Weighted clusters for the spin-1/2 Heisenberg model in a field on a partly triangle-decorated lonsdaleite lattice, J = (1, 0.6, 0.4), h = 1

Spins 1/2 sit on the infinite lonsdaleite lattice with an extra site joined to both ends of each bond of one kind. Its 3D cell has six sites (A1 to A4, B1, B2), and A2(−1,0,0) is A2 shifted by (−1,0,0) cells. Each cell's twelve bonds form three symmetry classes:
class 1, J₁ = 1: A1–A2, A1–A2(−1,0,0), A1–A2(0,1,0), A3–A4(0,0,−1), A3–A4(1,0,−1), A3–A4(0,−1,−1) (original bonds, making sheets)
class 2, J₂ = 0.6: A1–A4, A2–A3 (original bonds, making dimers)
class 3, J₃ = 0.4: A1–B1, A2–B2, A3–B2, A4–B1 (making three-site paths)
H = Σ J Sᵢ·Sⱼ − h Σ Sᶻᵢ counts each bond once, with h = 1 and ħ = 1. Bound the ground-state energy per site, e.

Bounds are rounded outwards (lower ones down, upper ones up), and the levels in the term-by-term sum down; a tiny safety margin can shift even round values. Unless stated otherwise, gaps and percentages come from the printed numbers.

Let c₁, c₂, c₃ be the means of ⟨S·S⟩ over each class and m(A), m(B) those of ⟨Sᶻ⟩ over each letter's sites. Then e = c₁ + 0.2 c₂ + (4/15)c₃ − (2/3)m(A) − (1/3)m(B). Let each bond take the field 0.25 |J| from an A site and 1.25 |J| from a B site. One bond splits by its total Sᶻ, with levels −0.75, 0.25, 0, 0.5 in class 1; −0.45, 0.15, 0, 0.3 in class 2; −0.1 ± √0.08, −0.2, 0.4 in class 3. Term by term, e ≥ −0.75 − (1/3) × 0.45 − (2/3) × 0.3829 > −1.1553.

Any state bounds e from above. These repeat a unit along the given cell vectors, perhaps with commuting or disjoint gates on top, so that interval arithmetic can evaluate them on the infinite lattice.
optimized unit | repeated by | e ≤
six unentangled spins | (1,0,0) (0,1,0) (0,0,1) | −0.4962
six spins with 12 commuting gates exp(−iθSᶻSᶻ), one a bond, in local axes | (1,0,0) (0,1,0) (0,0,1) | −0.5767
one 16-site and two 1-site clusters | (1,2,0) (1,1,−1) (1,−1,0) | −0.5566
one 16-site and two 1-site clusters joined by three 4-site gates | (1,2,0) (1,1,−1) (1,−1,0) | −0.5845

For Anderson's cluster bound, spread one cell's total couplings, 6 for c₁, 1.2 for c₂, 1.6 for c₃, −4 for m(A) and −2 for m(B), over the matching terms in a cluster, to make an operator W. Averaged over its symmetry copies, ⟨W⟩ = 6e in the ground state, so e ≥ λ/6 for its lowest eigenvalue λ. The weights can be tuned, and other terms added with weights that cancel over equivalent places, since neither changes that average. These are six of 45 clusters tried with tuned weights, each the best trade-off of bound and simplicity in its size range, except V, picked as a weaker contrast:
I, A1 with its five neighbours: A1, B1, A4, A2, A2(−1,0,0), A2(0,1,0)
II, a triangle with four of its six neighbours: A1, A4, B1, A2, A2(−1,0,0), A2(0,1,0), A3(0,0,1)
III, a class-1 bond with its eight neighbours: A1, A2, B1, B2, A3, A4, A1(1,0,0), A1(0,−1,0), A2(−1,0,0), A2(0,1,0)
IV, a class-1 bond with its eight neighbours and two further sites: A1, A2, B1, B2, A3, A4, A3(0,0,1), A4(0,0,−1), A1(1,0,0), A1(0,−1,0), A2(−1,0,0), A2(0,1,0)
V, a class-3 bond with its four neighbours and six further sites: A1, B1, A4, A2, A2(−1,0,0), A2(0,1,0), A3, A3(−1,0,0), A3(0,1,0), A4(0,0,−1), B1(0,0,−1), A1(0,0,−1)
VI, a class-1 bond with its eight neighbours and four further sites: A1, A2, B1, B2, A3, A4, A3(0,0,1), A4(0,0,−1), A1(0,0,−1), A2(0,0,1), A1(1,0,0), A1(0,−1,0), A2(−1,0,0), A2(0,1,0)

The table has certified lower bounds on e, with the number of free weights in brackets. The gap is from a row's best bound to the best trial state's energy, relative to that energy's magnitude, 0.5845.
cluster | sites | bonds by class | equal weights | tuned weights | added pair terms | added three-site terms | gap | seconds
I | 6 | 3+1+2 | −0.8144 | −0.6481 (3) | −0.6481 (5) | −0.6481 (6) | 11% | 0.2
II | 7 | 4+1+2 | −0.8148 | −0.6477 (7) | −0.6466 (23) | −0.6443 (71) | 10% | 0.5
III | 10 | 5+2+4 | −0.7552 | −0.6392 (4) | −0.6329 (14) | −0.6301 (40) | 7.8% | 2
IV | 12 | 7+2+4 | −0.7723 | −0.6380 (6) | −0.6270 (24) | −0.6211 (92) | 6.3% | 13
V | 12 | 6+5+4 | −0.7635 | −0.6475 (4) | −0.6399 (10) | −0.6368 (19) | 8.9% | 3
VI | 14 | 7+4+4 | −0.8109 | −0.6380 (8) | −0.6250 (38) | not run | 6.9% | 15
On IV, tuned weights close 72% of the gap from −0.7723, added pair terms 5.9% and added three-site terms 3.1%. The 10 sites of III beat the 12 of V by 0.0067.

Number the sites of III from 1 to 10. Each row's terms share its weight evenly.
for | terms | equal weight | mean in a ground state of that W | tuned weight
c₁ | 1–2 | 1.2 | −0.100 | 2.03
c₁ | 1–9, 1–10, 2–7, 2–8 | 4.8 | −0.458 | 3.97
c₂ | 1–6, 2–5 | 1.2 | −0.243 | 1.2
c₃ | 1–3, 2–4 | 0.8 | −0.150 | 0.96
c₃ | 3–6, 4–5 | 0.8 | 0.244 | 0.64
m(A) | 1, 2 | −1 | −0.191 | −2.7
m(A) | 5, 6 | −1 | 0.471 | −0.51
m(A) | 7, 8, 9, 10 | −2 | 0.362 | −0.79
m(B) | 3, 4 | −2 | 0.496 | −2
Equal weights let m(A) be −0.191 on site 1 but 0.471 on the equivalent site 5. Tuning gives these two terms the weights −1.4 and −0.26, and both means become 0.065 in a mixture of the tuned W's lowest states. For total Sᶻ = −1, 0, 1, 2, 3, W's lowest levels are −3.5010, −3.7218, −3.8359, −3.8342, −3.7440, and no other sector goes below the least of them. With these rounded weights, interval Cholesky factorization proves W ≥ −3.8359, so e ≥ −0.6394. The table's −0.6392 comes from a separate certificate, with the weights tuned to seven decimals.

That optimum still tells apart operators that the lattice makes equivalent. Added terms equalize the sets (a), (b) and (c) in turn, each the best of up to four tried, using three of the ten further free weights.
set | added terms | mean just before its turn | weight
(a) | SˣSˣ + SʸSʸ on 1–5, 2–6 | 0.165 | −1.1
(a) | SˣSˣ + SʸSʸ on 5–7, 5–8, 6–9, 6–10 | 0.203 | 1.1
(b) | Sᶻ₁Sᶻ₅, Sᶻ₂Sᶻ₆ | 0.061 | −0.8
(b) | Sᶻ₅Sᶻ₇, Sᶻ₅Sᶻ₈, Sᶻ₆Sᶻ₉, Sᶻ₆Sᶻ₁₀ | 0.076 | 0.8
(c) | SˣSˣ + SʸSʸ on 1–7, 1–8, 2–9, 2–10 | 0.165 | −0.5
(c) | SˣSˣ + SʸSʸ on 7–8, 9–10 | 0.200 | 0.5
The nine earlier weights are now 2, 4, 1.2, 1, 0.6, −2.5, −0.6, −0.9, −2. With this rounding, W ≥ −3.8106, so e ≥ −0.6351, a gain of 0.0043. With unrounded weights, the three steps bring 46%, 21% and 33% of the gain. The table's −0.6329 comes from a separate certificate, with all 14 free weights tuned to seven decimals.

The best lower bound is the table's entry for IV with added three-site terms, whose certificate isn't printed. So −0.6211 ≤ e ≤ −0.5845, which is 0.0883 to 0.1249 below the unentangled state's −0.4962.
uncertified mean | optimum of cluster IV | best trial state | difference × coefficient in e
c₁ | −0.3714 | −0.3254 | 0.0460
c₂ | −0.2498 | −0.2384 | 0.0023
c₃ | −0.0011 | 0.0322 | 0.0089
m(A) | 0.0520 | 0.0808 | −0.0192
m(B) | 0.4943 | 0.4988 | −0.0015
The last column adds up to 0.0365, which differs from cluster IV's gap of 0.0366 owing to rounding.

Retuning cluster IV, without added terms, at other values of h gives these bounds, beside some of its uncertified means:
h | e ≥ | m(A) | m(B)
0.25 | −0.5025 | 0.01 | 0.46
0.5 | −0.5435 | 0.02 | 0.48
0.75 | −0.5885 | 0.04 | 0.49
1.25 | −0.6926 | 0.09 | 0.50
1.5 | −0.7515 | 0.12 | 0.50
2 | −0.8839 | 0.18 | 0.50
Used as a trial state at another h, the original ground state has energy e + (−(2/3)m(A) − (1/3)m(B))(h − 1), which can't be below that row's bound. Since e ≤ −0.5845, h = 2 gives (2/3)m(A) + (1/3)m(B) ≤ (−0.8839 + 0.5845)/(−1) ≤ 0.300 and h = 0.25 gives (2/3)m(A) + (1/3)m(B) ≥ (−0.5025 + 0.5845)/0.75 ≥ 0.109.